The monomer–dimer gas on the PtS net with two types of bond

The infinite PtS net has sites A, B, C and D in each cell (r₁,r₂,r₃). With a bare letter meaning cell 0, the bonds of type 1 are the translates of A–B, A–B(−1,0,0), A–D(0,0,−1) and A–D(−1,0,−1); those of type 2 are the translates of B–C, B–C(0,−1,0), C–D and C–D(0,1,0). Dimers cover bonds, no two sharing a site, with activity 2z on type 1 and z on type 2, where z = 1. Bound the pressure p = lim (ln Z)/N per site.

Bounds are rounded outwards (lower ones down, upper ones up). Gaps and percentages come from the printed numbers.

By Heilmann–Lieb the matching polynomial's roots are real, with squares x ≤ 4×6 = 24, as a path continues along bonds of total weight at most 6. So p is the mean of g(x) = ½ ln(1 + x), whose derivatives alternate in sign. By Godsil, ⟨xᵏ⟩ counts closed walks of length 2k on the tree of self-avoiding paths, each outward step weighted by its activity over z.

From A, the paths of 1, 2, … steps weigh 8, 32, 144, 560, 2624, and the closed walks of 2, 4, … steps 8, 8² + 4×2×4 = 96, 8³ + 2×8×32 + 4×2×4² + 144 = 1296, then 18560 and 275552.
From B or D, the paths of 1, 2, … steps weigh 6, 30, 126, 560, 2268, and the closed walks of 2, 4, … steps 6, 6² + 2×2×6 + 2×3 = 66, 6³ + 2×6×30 + 2×2×6² + 2×3² + 126 = 864, then 12236 and 181056.
From C, the paths of 1, 2, … steps weigh 4, 20, 108, 440, 1912, and the closed walks of 2, 4, … steps 4, 4² + 4×5 = 36, 4³ + 2×4×20 + 4×5² + 108 = 432, then 5912 and 86560.
With two rings of 4 bonds per cell, of total weight 17, the mean first departs from that on the tree of all non-reversing paths at k = 4: 12270 − 8×17/4 = 12236.

For k = 0, 1, …, the moments mₖ = ⟨xᵏ⟩ begin 1, 6, 66, 864, 12236, 181056, 2755248, 42762432. The means of (24 − x)xᵏ begin 18, 78, 720, 8500, 112608, 1590096.

A Gauss, Radau or Lobatto rule replaces the spectrum by a few weighted nodes with the same moments up to order K, fixing none, one or both ends of x's range as nodes. The others are the roots of a polynomial that is orthogonal under the weight which vanishes at those ends. The rule integrates a Hermite interpolant of g, whose remainder has one sign, so rules with a node at 0 give lower bounds and the others upper bounds.
K = 1: Lobatto gives (3/4) g(0) + (1/4) g(24), so p ≥ 0.402.
   Gauss gives g(6), so p ≤ 0.973.
K = 2: Radau gives (5/11) g(0) + (6/11) g(11), so p ≥ 0.677.
   Radau gives (54/59) g(13/3) + (5/59) g(24) ≈ 0.7661 + 0.1364, so p ≤ 0.903.
K = 3: Lobatto gives (191/480) g(0) + 0.5721 g(120/13) + (23/768) g(24) ≈ 0 + 0.665 + 0.048, so p ≥ 0.713.
   Gauss, from the roots of 5x² − 78x + 138, gives 0.6561 g((39 − √831)/5) + 0.3439 g((39 + √831)/5) ≈ 0.364 + 0.461, so p ≤ 0.825.
K = 4: Radau, from the roots of 69x² − 1366x + 5090, gives (724/2545) g(0) + 0.46777 g(4.978) + 0.24775 g(14.82) ≈ 0 + 0.418 + 0.342, so p ≥ 0.760.
   Radau, from the roots of 573x² − 8070x + 12050, gives 0.60808 g(1.698) + 0.38216 g(12.39) + 0.0097562 g(24) ≈ 0.302 + 0.496 + 0.016, so p ≤ 0.814.
K = 5: Lobatto, from the roots of 18075x² − 332928x + 1103470, gives 0.2608 g(0) + 0.45555 g(4.3344) + 0.2805 g(14.08) + 0.003125 g(24) ≈ 0 + 0.3813 + 0.3806 + 0.0050, so p ≥ 0.766.
   Gauss, from the roots of 1086x³ − 26289x² + 154826x − 132186, gives 0.47567 g(1.0244) + 0.33382 g(7.6488) + 0.19051 g(15.534) ≈ 0.16774 + 0.36010 + 0.26723, so p ≤ 0.796.
K = 6: Radau, from the roots of 66093x³ − 1901571x² + 15394284x − 30296558, gives 0.2089 g(0) + 0.3911 g(2.906) + 0.2502 g(9.852) + 0.1498 g(16.01) ≈ 0 + 0.266 + 0.298 + 0.212, so p ≥ 0.776.
   Radau, from the roots of 1727019x³ − 39301293x² + 210933684x − 157530994, gives 0.44415 g(0.8880) + 0.33659 g(6.830) + 0.21823 g(15.04) + 0.0010307 g(24) ≈ 0.141 + 0.346 + 0.303 + 0.002, so p ≤ 0.792.

Gaps are relative to the last row's midpoint, p ≈ 0.784, and some odd K are skipped.
K | p ≥ | p ≤ | gap/p
6 | 0.776 | 0.792 | 2.0%
7 | 0.7786 | 0.7871 | 1.1%
8 | 0.7815 | 0.7862 | 0.60%
10 | 0.7829 | 0.7844 | 0.19%
12 | 0.78333 | 0.78383 | 0.064%
13 | 0.78338 | 0.78367 | 0.037%
These rules and 13 exact moments took 0.7 s. The Mayer series begins 3 − 33/2 + 144 − 3059/2 ≈ −1399, with growing terms. At K = 8, knowing only x ≤ 48 gives p ≤ 0.7867, and having no ceiling p ≤ 0.7871, which multiply the gap by 1.1 and 1.2.

The covered share of the sites is ρ = ⟨zx/(1 + zx)⟩. Its derivatives in x alternate too, and the rules without the top node are Padé approximants. These are the first few.
ρ ≤ 6z/(1 + 6z) ≤ 0.8572
ρ ≥ 6z/(1 + 11z) = 0.5000
ρ ≤ (30z + 138z²)/(5 + 78z + 138z²) ≤ 0.7602
ρ ≥ (414z + 3642z²)/(69 + 1366z + 5090z²) ≥ 0.6216
ρ ≤ (6516z + 86058z² + 132186z³)/(1086 + 26289z + 154826z² + 132186z³) ≤ 0.7150
K = 13 gives 0.6808 ≤ ρ ≤ 0.6828. The Bethe approximation, which ignores rings, gives p ≈ 0.78255, and that lies 0.11% of p below the lower bound.